Bounds on the magnetization curve of the spin-1/2 Heisenberg antiferromagnet on a 1/3-depleted square lattice, J = (1/2, 1, 1)

Spins 1/2 sit on an infinite square lattice with 1/3 of its sites removed. Its 2D cell has four sites (A, B, C1, C2), and B(−1,0) is B shifted by (−1,0) cells. Each cell's five bonds form three symmetry classes:
class 1, J₁ = 1/2: A–B, A–B(−1,0) (making chains)
class 2, J₂ = 1: A–C1, A–C2 (making three-site paths)
class 3, J₃ = 1: C1–C2(0,1) (making dimers)
H = Σ J Sᵢ·Sⱼ − h Σ Sᶻᵢ counts each bond once, with ħ = 1. Bound the ground-state energy per site e at every h ≥ 0, and the field h* at which all spins become polarized.

Decimal bounds and ranges are rounded outwards (lower ends down, upper ends up). Gaps come from the rounded bounds.

Let c₁, c₂, c₃ be the mean of ⟨S·S⟩ over each class, and m that of ⟨Sᶻ⟩, which by site letter is m = (1/4)m(A) + (1/4)m(B) + (1/2)m(C). Then e = (1/4)c₁ + (1/2)c₂ + (1/4)c₃ − hm. A piece with total spin T has Tᶻ ≤ T, so any rising line under its levels, plotted against T, is an operator inequality in Tᶻ. Averaged over the piece's symmetry copies, it holds for these means in any state. S₁, S₂, … are a piece's spins as listed, and a sum of spins shares its letter with its quantum number.

The bond A–B has levels −3/4, 1/4 at T = 0, 1, so c₁ ≥ max[−3/4, m(A) + m(B) − 3/4].
The bond A–C1 likewise gives c₂ ≥ max[−3/4, m(A) + m(C) − 3/4].
The bond C1–C2(0,1) likewise gives c₃ ≥ max[−3/4, 2m(C) − 3/4].
(a) On the three-arm star {A, B, C1, C2}, K = S₂+S₃+S₄ and T = S₁+K give S₁·K = (1/2)T(T+1) − (1/2)K(K+1) − 3/8. Its lowest level for each T is −3/4, −5/4, 3/4 at T = 0, 1, 2, and Tᶻ averages to m(A) + m(B) + 2m(C). So
  c₁ + 2c₂ ≥ max[−5/4, 2m(A) + 2m(B) + 4m(C) − 13/4].
(b) On the two-arm star {C1, A, C2(0,1)}, K = S₂+S₃ and T = S₁+K give S₁·K = (1/2)T(T+1) − (1/2)K(K+1) − 3/8. Its lowest level for each T is −1, 1/2 at T = 1/2, 3/2, and Tᶻ averages to m(A) + 2m(C). So
  c₂ + c₃ ≥ max[−1, (3/2)m(A) + 3m(C) − 7/4].
(c) The two-arm star {A, B, B(−1,0)} has the levels of (b), and Tᶻ averages to m(A) + 2m(B). So
  2c₁ ≥ max[−1, (3/2)m(A) + 3m(B) − 7/4].
(d) The two-arm star {A, C1, C2} has the levels of (b), and Tᶻ averages to m(A) + 2m(C). So
  2c₂ ≥ max[−1, (3/2)m(A) + 3m(C) − 7/4].

Minimizing e under these, with c₁ ≤ 1/4, c₂ ≤ 1/4, c₃ ≤ 1/4, |m(A)| ≤ 1/2, |m(B)| ≤ 1/2 and |m(C)| ≤ 1/2, gives a broken line:
h | optimal c₁, c₂, c₃ | optimal m(A), m(B), m(C) | e ≥
0 to 1/3 | −1/2, −3/8, −5/8 | 5/16, −1/16, 1/16 | −15/32 − (3/32)h
1/3 to 12/19 | −19/68, −33/68, −35/68 | 5/34, 11/34, 2/17 | −15/34 − (3/17)h
12/19 to 4/3 | −1/4, −1/2, −1/2 | 1/8, 17/48, 1/8 | −7/16 − (35/192)h
4/3 to 3/2 | −1/4, −1/2, −1/4 | 0, 5/12, 1/4 | −3/8 − (11/48)h
3/2 to 19/8 | −1/8, −1/2, −1/4 | 0, 1/2, 1/4 | −11/32 − (1/4)h
above 19/8 | 1/4, 1/4, 1/4 | 1/2, 1/2, 1/2 | 1/4 − (1/2)h
As e is concave in h, and its slope is at least −1/2, only the corners need proof, each by a positive combination of the inequalities. For example:
  h = 0: e = (1/8)(c₁ + 2c₂) + (1/4)(c₂ + c₃) + (1/8)c₁ ≥ −5/32 − 1/4 − 1/16 = −15/32
  h = 4/3: e = (1/6)(c₂ − m(A) − m(C)) + (1/4)(c₃ − 2m(C)) + (1/36)(c₁ + 2c₂) + (1/18)(4c₁ − 3m(A) − 6m(B)) + (5/18)c₂ ≥ −1/8 − 3/16 − 5/144 − 7/36 − 5/36 = −49/72
  h = 19/8: e = (7/32)(−m(B)) + (1/8)(c₂ − m(A) − m(C)) + (1/4)(c₃ − 2m(C)) + (1/16)(4c₁ − 3m(A) − 6m(B)) + (3/32)(4c₂ − 3m(A) − 6m(C)) ≥ −7/64 − 3/32 − 3/16 − 7/32 − 21/64 = −15/16

Trial states give upper bounds. In the cone state the spins have azimuth 0° at A, 180° at B, 180° at C1, 180° at C2, advancing by 0° and 180° per cell along the axes, and one polar angle θ. So e ≤ −(1/4) sin²θ + (1/4) cos²θ − (1/2)h cos θ, which is least at cos θ = (1/2)h, up to 1.
State 1 has A down and the rest up: c₁ = −1/4, c₂ = −1/4, c₃ = 1/4 and m = 1/4, so e ≤ −1/8 − (1/4)h.
State 2 has all spins up: c₁ = 1/4, c₂ = 1/4, c₃ = 1/4 and m = 1/2, so e ≤ 1/4 − (1/2)h.

The pieces are added one at a time below. Gaps are relative to 0.250, the size of the trial energy at h = 0. The last column is what the inequalities allow once e is at most the trial energy, before that is rounded.
h | e ≥ from bonds | with (a) | with (b) | with (c) | with (d) | e ≤ | gap | m over its saturated value
0 | −0.750 | −0.500 | −0.500 | −0.469 | −0.469 | −0.250 (cone) | 88% | ≤ 0.58
0.5 | −0.750 | −0.584 | −0.536 | −0.530 | −0.530 | −0.281 (cone) | 99.6% | ≤ 0.70
1 | −0.750 | −0.667 | −0.643 | −0.630 | −0.620 | −0.375 (state 1) | 98% | ≤ 0.82
1.5 | −0.875 | −0.750 | −0.750 | −0.735 | −0.719 | −0.531 (cone) | 75% | 0.08 to 0.93
2 | −1.000 | −0.875 | −0.875 | −0.858 | −0.844 | −0.750 (state 2) | 38% | 0.30 to 1.00

Above h = 19/8 the lower bound equals the polarized state's energy, so h* ≤ 19/8. The cone is lower than that state up to h = 2. Small tilts εu, with u = 3, −1, −2, −2 on A, B, C1, C2 and reversed with each step along the second axis, do better. As Σ(uᵢ − uⱼ)² is 32, 50 and 16 by class, they change a cell's energy by ε²/2 times hΣSᵢuᵢ² − ΣJSᵢSⱼ(uᵢ − uⱼ)² = 9h − 41/2, which is negative for h < 41/18. So 2.277 ≤ h* ≤ 2.375.